The order of the low levels of H₆⁴⁺ (regular hexagon, R = 3 bohr)

Two electrons move in the continuum around fixed nuclei: H(1), H(2), H(3), H(4), H(5) and H(6) go round a regular hexagon of side R, where R = 3. In atomic units Ĥ = h₁ + h₂ + 1/r₁₂, with h = −∇²/2 − 1/r_H(1) − 1/r_H(2) − 1/r_H(3) − 1/r_H(4) − 1/r_H(5) − 1/r_H(6). Energies omit the nuclear repulsion, 6·1/3 + 6·1/5.196 + 3·1/6 ≈ 3.655. The point group is D6h, with H(1) at (3.00, 0, 0) and the others placed by symmetry. Levels are numbered 1¹A₁g, 2¹A₁g, … in each sector. How much of their order can be proved?

Bounds are rounded outwards (lower ones down, upper ones up). Gaps come from the printed numbers.

The states of h below −0.79 are counted by the eigenvalues above 1 of its Birman–Schwinger kernel. Expanding that in 1224 Sturmians, with a bound on the rest, shows that eigenvalue number 26 is at most 0.992, so there are only 25: 4×a₁g + 3×e₁u + 3×e₂g + b₁u + 3×a₂u + e₁g + b₂u + e₂u. Gaussian orbitals |i⟩ approximate those. Bounds on their residuals prove h ≥ Σ eᵢ|i⟩⟨i| − 0.79(1 − P), where P projects on all 25. These are the main ones used below, with their radius about the centre of charge and their e:

orbital | √⟨r²⟩ | e
1a₁g | 2.78 | −1.9090
1e₁u | 3.05 | −1.7879
1e₂g | 3.27 | −1.5880
1b₁u | 3.41 | −1.4346
2a₁g | 2.9 | −1.3363
1a₂u | 3.1 | −1.3114

Without repulsion a configuration has its bare energy, the sum of its e. A state with an electron outside P is only known to lie above −1.9090 − 0.79 = −2.6990, a ceiling on every bound from these orbitals. Bazley's projection restores part of the repulsion: by Cauchy–Schwarz, 1/r₁₂ is at least the operator that is (Q r₁₂ Q)⁻¹ on a set Q of configurations and 0 elsewhere, so that replacement lowers every level. Here Q holds all 625 products, and the true Ĥ in the same space gives upper bounds (28 s). Each gap is relative to the level's distance below the one-electron ion at −1.908.

level | leading configuration (uncertified) | its bare energy | lower | upper | gap
1¹A₁g | (1a₁g)² 83% | −1.9090 − 1.9090 = −3.8180 | −3.539 | −3.534 | 0.31%
1³E₁u | 1a₁g 1e₁u 97% | −1.9090 − 1.7879 = −3.6969 | −3.475 | −3.472 | 0.19%
1¹E₂g | (1e₁u)² 68% | −1.7879 − 1.7879 = −3.5758 | −3.350 | −3.346 | 0.28%
1¹E₁u | 1a₁g 1e₁u 79% | −1.9090 − 1.7879 = −3.6969 | −3.349 | −3.338 | 0.77%
1³A₂g | (1e₁u)² 96% | −1.7879 − 1.7879 = −3.5758 | −3.322 | −3.317 | 0.35%
1³E₂g | 1a₁g 1e₂g 95% | −1.9090 − 1.5880 = −3.4970 | −3.245 | −3.238 | 0.53%
2¹A₁g | (1e₁u)² 70% | −1.7879 − 1.7879 = −3.5758 | −3.220 | −3.200 | 1.5%
1³B₁u | 1e₁u 1e₂g 79% | −1.7879 − 1.5880 = −3.3759 | −3.192 | −3.188 | 0.31%
1³B₂u | 1e₁u 1e₂g 99% | −1.7879 − 1.5880 = −3.3759 | −3.179 | −3.174 | 0.39%
1¹B₁u | 1a₁g 1b₁u 62% | −1.9090 − 1.4346 = −3.3436 | −3.150 | −3.144 | 0.49%
2¹E₂g | 1a₁g 1e₂g 47% | −1.9090 − 1.5880 = −3.4970 | −3.135 | −3.116 | 1.6%
2³E₁u | 1e₁u 1e₂g 94% | −1.7879 − 1.5880 = −3.3759 | −3.111 | −3.101 | 0.84%
1¹B₂u | 1e₁u 1e₂g 92% | −1.7879 − 1.5880 = −3.3759 | −3.053 | −3.036 | 1.5%
2³B₁u | 1a₁g 1b₁u 78% | −1.9090 − 1.4346 = −3.3436 | −3.051 | −3.032 | 1.7%
2¹E₁u | 1e₁u 1e₂g 65% | −1.7879 − 1.5880 = −3.3759 | −3.043 | −3.017 | 2.3%
3¹E₂g | (1e₂g)² 62% | −1.5880 − 1.5880 = −3.1760 | −2.994 | −2.981 | 1.2%
1³A₁g | 1a₁g 2a₁g 95% | −1.9090 − 1.3363 = −3.2453 | −2.974 | −2.963 | 1.0%
1³A₂u | 1a₁g 1a₂u 94% | −1.9090 − 1.3114 = −3.2204 | −2.969 | −2.963 | 0.57%
2³E₂g | 1e₁u 1b₁u 94% | −1.7879 − 1.4346 = −3.2225 | −2.964 | −2.948 | 1.5%
1¹A₂u | 1a₁g 1a₂u 88% | −1.9090 − 1.3114 = −3.2204 | −2.941 | −2.933 | 0.78%
3¹A₁g | 1a₁g 2a₁g 75% | −1.9090 − 1.3363 = −3.2453 | −2.937 | −2.922 | 1.5%
2³A₂g | (1e₂g)² 95% | −1.5880 − 1.5880 = −3.1760 | −2.909 | −2.895 | 1.4%

The same calculation puts every other level at −2.871 or above, so exactly 6·1 + 5·2 + 7·3 + 4·6 = 61 states lie lower, counting each level's spin and spatial degeneracy. The proved order is 1¹A₁g < 1³E₁u < {1¹E₂g, 1¹E₁u} < 1³A₂g < 1³E₂g < 2¹A₁g < 1³B₁u < 1³B₂u < 1¹B₁u < 2¹E₂g < 2³E₁u < {1¹B₂u, 2³B₁u, 2¹E₁u} < 3¹E₂g < {1³A₁g, 1³A₂u, 2³E₂g} < {1¹A₂u, 3¹A₁g} < 2³A₂g, with overlapping enclosures in braces. Repulsion puts 1³E₂g below 2¹A₁g, although 1a₁g 1e₂g starts 0.0788 above (1e₁u)².

Separate Temple–Lehmann bounds with correlated Gaussians narrow 1¹A₁g to [−3.5349280, −3.5348987], 1³E₁u to [−3.4723594, −3.4722959], 1¹E₂g to [−3.346523, −3.346388], 2¹E₂g to [−3.12111, −3.12070] and 3¹E₂g to [−2.98557, −2.98485].

Where one configuration makes up at least half of both a triplet and a singlet of the same symmetry, the best of these enclosures test Hund's rule. The means are those of the pure configuration in each spin:

configuration | levels | ⟨r₁₂⟩ | ⟨1/r₁₂⟩ | singlet − triplet | lower level
1a₁g 1e₁u | 1³E₁u, 1¹E₁u | 4.69, 2.91 | 0.235, 0.460 | [0.1232959, 0.1343594] | triplet
1e₁u 1e₂g | 1³B₂u, 1¹B₂u | 5.20, 3.20 | 0.204, 0.375 | [0.121, 0.143] | triplet
1e₁u 1e₂g | 2³E₁u, 2¹E₁u | 4.17, 4.05 | 0.284, 0.383 | [0.058, 0.094] | triplet
1a₁g 1b₁u | 2³B₁u, 1¹B₁u | 4.11, 4.01 | 0.285, 0.370 | [−0.118, −0.093] | singlet
1a₁g 2a₁g | 1³A₁g, 3¹A₁g | 3.82, 3.58 | 0.300, 0.392 | [0.026, 0.052] | triplet
1a₁g 1a₂u | 1³A₂u, 1¹A₂u | 4.12, 3.71 | 0.278, 0.337 | [0.022, 0.036] | triplet